A Landau-level droplet of 20 bosons at L = 8 with Gaussian repulsion: bounds from pair numbers

20 bosons in the plane are restricted to one Landau level, with orbitals of angular momentum 0, 1, 2, … and total angular momentum L = 8, which leaves 22 states. A pair of relative angular momentum m (even) has the energy V_m = (9/10)^m, as for a Gaussian potential in the lowest level. Bound the least interaction energy E.

After allowing for any numerical error, bounds are rounded outwards (lower ones down, upper ones up).

The energy is Σ V_m n_m, where n_m ≥ 0 is the mean number of pairs with that m, so conditions on the n_m bound it from below. The m of the 190 pairs sum to 20/2 times the part of L that isn't in the centre of mass, so Σ m n_m ≤ 20·8/2 = 80, a mean m ≤ 8/19. The optimum, on the convex hull of V_m, is n₀ = 150 and n₂ = 40, with V₀ = 1 and V₂ = 0.81, so E ≥ 150·1 + 40·0.81 → 182.40.

The guiding-centre structure factor at wave number √x is a mean square. Averaged over directions, that says S(x) = 10 exp(x/2) + Σ n_m L_m(x) ≥ 0, with Laguerre's L_m. That optimum satisfies this at all 19 points tried, so nothing is gained.

From above, the best single configuration, in the orbitals 0¹⁶ 2⁴ (exponents are occupations), has n₀, n₂, …, n₈ ≈ 154.25, 33.50, 2.25, 0, 0 and, from all its unrounded n_m, E ≤ 182.87. Diagonalization gives 150.00, 40.00, 0, 0, 0 and E ≤ 182.41. So the pair bound is already sharp, to within 10⁻⁶ before rounding.

For L = 5 to 10, the best of these methods, rerun at each L, put E in [185.25, 185.26], [184.30, 184.31], [183.35, 183.36], [182.40, 182.41], [181.45, 181.46], [180.50, 180.51]. So it falls strictly on reaching L = 6, 7, 8, 9 and 10, where the lowest state can't be a centre-of-mass excitation.